A sum of squares for the Majorana–Hubbard model on a graph of eight sites and eight bonds

The γᵢ are Hermitian, with γᵢγⱼ + γⱼγᵢ = 2δᵢⱼ, and act on 16 states, of both fermion parities. A string is a Hermitian product such as iγ₁γ₂, and squares to 1. Enclose the lowest eigenvalue E₀ of
  (a) H = iγ₁γ₂ + 2iγ₂γ₃ + 2iγ₂γ₄ − iγ₃γ₅ + 2iγ₄γ₅ − iγ₄γ₆ + iγ₆γ₇ + iγ₆γ₈ − γ₂γ₃γ₄γ₅
  (b) H = 2iγ₁γ₂ + 2iγ₂γ₃ + 2iγ₂γ₄ + 2iγ₃γ₅ + 2iγ₄γ₅ + 2iγ₄γ₆ + 2iγ₆γ₇ + 2iγ₆γ₈ − γ₂γ₃γ₄γ₅

Bounds are rounded outwards (lower ones down, upper ones up). Unless stated otherwise, percentages come from the rounded numbers as printed.

(a) Giving each term its own lowest eigenvalue, E₀ ≥ −12. The aim is to write the energy as a constant plus squares A†A, whose means cannot be negative. H is unchanged by the site permutation (7 8). Average the ground state over the group that this generates, and write ≃ between operators that then have equal means. Then H ≃ iγ₁γ₂ + 2iγ₂γ₃ + 2iγ₂γ₄ − iγ₃γ₅ + 2iγ₄γ₅ − iγ₄γ₆ + 2iγ₆γ₇ − γ₂γ₃γ₄γ₅. Take
  A₁ = 10 + 5iγ₁γ₂ + 11iγ₂γ₃ + 3iγ₂γ₄ + 2iγ₄γ₅ − 2γ₂γ₃γ₄γ₅ + 2γ₃γ₄ + 4γ₂γ₅ − iγ₁γ₃γ₄γ₅
    A₁†A₁ = 284 + 96iγ₁γ₂ + 216iγ₂γ₃ + 120iγ₂γ₄ + 60iγ₄γ₅ − 110γ₂γ₃γ₄γ₅ + 2γ₁γ₂γ₄γ₅ + 36iγ₁γ₅ − 108iγ₃γ₅ − 6γ₁γ₂γ₃γ₅
  A₂ = 10 + 6iγ₂γ₄ + 9iγ₄γ₅ − 4iγ₄γ₆ − γ₂γ₃γ₄γ₅ + 2γ₁γ₄
    A₂†A₂ = 238 + 120iγ₂γ₄ + 180iγ₄γ₅ − 80iγ₄γ₆ − 20γ₂γ₃γ₄γ₅ − 12iγ₃γ₅ + 24iγ₁γ₂ + 18iγ₂γ₃ − 36iγ₁γ₅ + 16iγ₁γ₆ + 4γ₁γ₂γ₃γ₅
  A₃ = γ₁ + 2γ₄ + 6γ₇ + 6γ₈ − 10iγ₆
    A₃†A₃ = 177 − 20iγ₁γ₆ − 40iγ₄γ₆ + 120iγ₆γ₇ + 120iγ₆γ₈ ≃ 177 − 20iγ₁γ₆ − 40iγ₄γ₆ + 240iγ₆γ₇
Let W = A₁†A₁ + A₂†A₂ + A₃†A₃, and compare it with the energy term by term:
operator | coefficient in W | in 120H
iγ₁γ₂ | 96 + 24 = 120 | 120
iγ₂γ₃ | 216 + 18 = 234 | 240
iγ₂γ₄ | 120 + 120 = 240 | 240
iγ₃γ₅ | −108 − 12 = −120 | −120
iγ₄γ₅ | 60 + 180 = 240 | 240
iγ₄γ₆ | −80 − 40 = −120 | −120
iγ₆γ₇ | 240 | 240
γ₂γ₃γ₄γ₅ | −110 − 20 = −130 | −120
γ₁γ₂γ₄γ₅ | 2 | 0
iγ₁γ₅ | 36 − 36 = 0 | 0
γ₁γ₂γ₃γ₅ | −6 + 4 = −2 | 0
iγ₁γ₆ | 16 − 20 = −4 | 0
1 | 284 + 238 + 177 = 699 | 0
So 120H ≃ W − 699 + 6iγ₂γ₃ + 10γ₂γ₃γ₄γ₅ − 2γ₁γ₂γ₄γ₅ + 2γ₁γ₂γ₃γ₅ + 4iγ₁γ₆. As ⟨W⟩ ≥ 0 and no string's mean exceeds 1 in size, E₀ ≥ (−699 − 6 − 10 − 2 − 2 − 4)/120 = −6.025.

For an upper bound, start from the uniform mixture with iγ₂γ₃ = iγ₄γ₅ = iγ₆γ₇ = −1. With c = cos θ and s = sin θ, U = exp(iθG/2) has U†PU = cP + i·sPG if P anticommutes with G. Apply U in turn for
  G = iγ₃γ₄, c₁ = 4/5, s₁ = 3/5
  G = iγ₇γ₈, c₂ = 21/29, s₂ = 20/29
  G = iγ₁γ₃, c₃ = 4/5, s₃ = 3/5
  G = iγ₅γ₆, c₄ = 24/25, s₄ = −7/25
Only products of the fixed strings have nonzero means in the starting state, so ⟨iγ₁γ₂⟩ = −c₁s₃ = −12/25, ⟨iγ₂γ₃⟩ = −c₁c₃ = −16/25, ⟨iγ₂γ₄⟩ = −s₁ = −3/5, ⟨iγ₃γ₅⟩ = s₁c₃c₄ = 288/625, ⟨iγ₄γ₅⟩ = −c₁c₄ = −96/125, ⟨iγ₄γ₆⟩ = −c₁s₄ = 28/125, ⟨iγ₆γ₇⟩ = −c₂c₄ = −504/725, ⟨iγ₆γ₈⟩ = −s₂c₄ = −96/145, ⟨γ₂γ₃γ₄γ₅⟩ = −c₃c₄ = −96/125. This gives ⟨H⟩ = −12/25 + 2·(−16/25) + 2·(−3/5) − 288/625 + 2·(−96/125) − 28/125 − 504/725 − 96/145 + 96/125 ≤ −5.7700.

Hence −6.025 ≤ E₀ ≤ −5.7700, a gap of 4.4% of the trial energy's depth below the spectrum's mean (at 0). Numerically (uncertified) E₀ ≈ −5.8473, so the lower bound has 70% of the slack. Of the unrounded lower bound's slack in the ground state, in shares rounded to add up, the squares in turn hold 15%, 12%, 10%, and the leftover terms 63%.

(b) Term by term, E₀ ≥ −17. Average as before. Then H ≃ 2iγ₁γ₂ + 2iγ₂γ₃ + 2iγ₂γ₄ + 2iγ₃γ₅ + 2iγ₄γ₅ + 2iγ₄γ₆ + 4iγ₆γ₇ − γ₂γ₃γ₄γ₅. Take
  A₁ = 6iγ₂γ₄ − 3iγ₄γ₅ + 6γ₂γ₃γ₄γ₅ − 4γ₂γ₅
    A₁†A₁ = 97 + 72iγ₃γ₅ + 48iγ₄γ₅ + 36iγ₂γ₃ + 24iγ₂γ₄
  A₂ = 2 − iγ₂γ₃ + 5iγ₂γ₄ − 2iγ₃γ₅ + 4γ₁γ₄ − 2γ₃γ₄
    A₂†A₂ = 54 + 16iγ₂γ₃ + 24iγ₂γ₄ − 8iγ₃γ₅ − 20γ₂γ₃γ₄γ₅ + 40iγ₁γ₂ + 8iγ₄γ₅
  A₃ = 3γ₄ − 3γ₇ − 3γ₈ + 5iγ₆
    A₃†A₃ = 52 + 30iγ₄γ₆ + 30iγ₆γ₇ + 30iγ₆γ₈ ≃ 52 + 30iγ₄γ₆ + 60iγ₆γ₇
Let W = 2A₁†A₁ + 3A₂†A₂ + 4A₃†A₃:
operator | in W | in 60H
iγ₁γ₂ | 3·40 = 120 | 120
iγ₂γ₃ | 2·36 + 3·16 = 120 | 120
iγ₂γ₄ | 2·24 + 3·24 = 120 | 120
iγ₃γ₅ | 2·72 + 3·(−8) = 120 | 120
iγ₄γ₅ | 2·48 + 3·8 = 120 | 120
iγ₄γ₆ | 4·30 = 120 | 120
iγ₆γ₇ | 4·60 = 240 | 240
γ₂γ₃γ₄γ₅ | 3·(−20) = −60 | −60
1 | 2·97 + 3·54 + 4·52 = 564 | 0
So 60H ≃ W − 564. As ⟨W⟩ ≥ 0, E₀ ≥ −47/5 = −9.4.

For an upper bound, start from the uniform mixture with iγ₁γ₂ = iγ₄γ₅ = iγ₆γ₇ = −1. Apply U in turn for
  G = iγ₃γ₄, c₁ = 21/29, s₁ = −20/29
  G = iγ₁γ₄, c₂ = 4/5, s₂ = −3/5
  G = iγ₇γ₈, c₃ = 21/29, s₃ = 20/29
  G = iγ₄γ₇, c₄ = 24/25, s₄ = 7/25
Then ⟨iγ₁γ₂⟩ = −c₂ = −4/5, ⟨iγ₂γ₃⟩ = 0, ⟨iγ₂γ₄⟩ = s₂c₄ = −72/125, ⟨iγ₃γ₅⟩ = s₁ = −20/29, ⟨iγ₄γ₅⟩ = −c₁c₂c₄ = −2016/3625, ⟨iγ₄γ₆⟩ = −c₃s₄ = −147/725, ⟨iγ₆γ₇⟩ = −c₃c₄ = −504/725, ⟨iγ₆γ₈⟩ = −s₃ = −20/29, ⟨γ₂γ₃γ₄γ₅⟩ = s₁s₂c₄ = 288/725. This gives ⟨H⟩ = 2·(−4/5) + 2·(−72/125) + 2·(−20/29) + 2·(−2016/3625) + 2·(−147/725) + 2·(−504/725) + 2·(−20/29) − 288/725 = −8.816.

Hence −9.4 ≤ E₀ ≤ −8.816, a gap of 6.6% of the trial energy's depth below the spectrum's mean (at 0). Numerically E₀ ≈ −9.1810, so the upper bound has 63% of the slack. The squares hold 15%, 35%, 50%.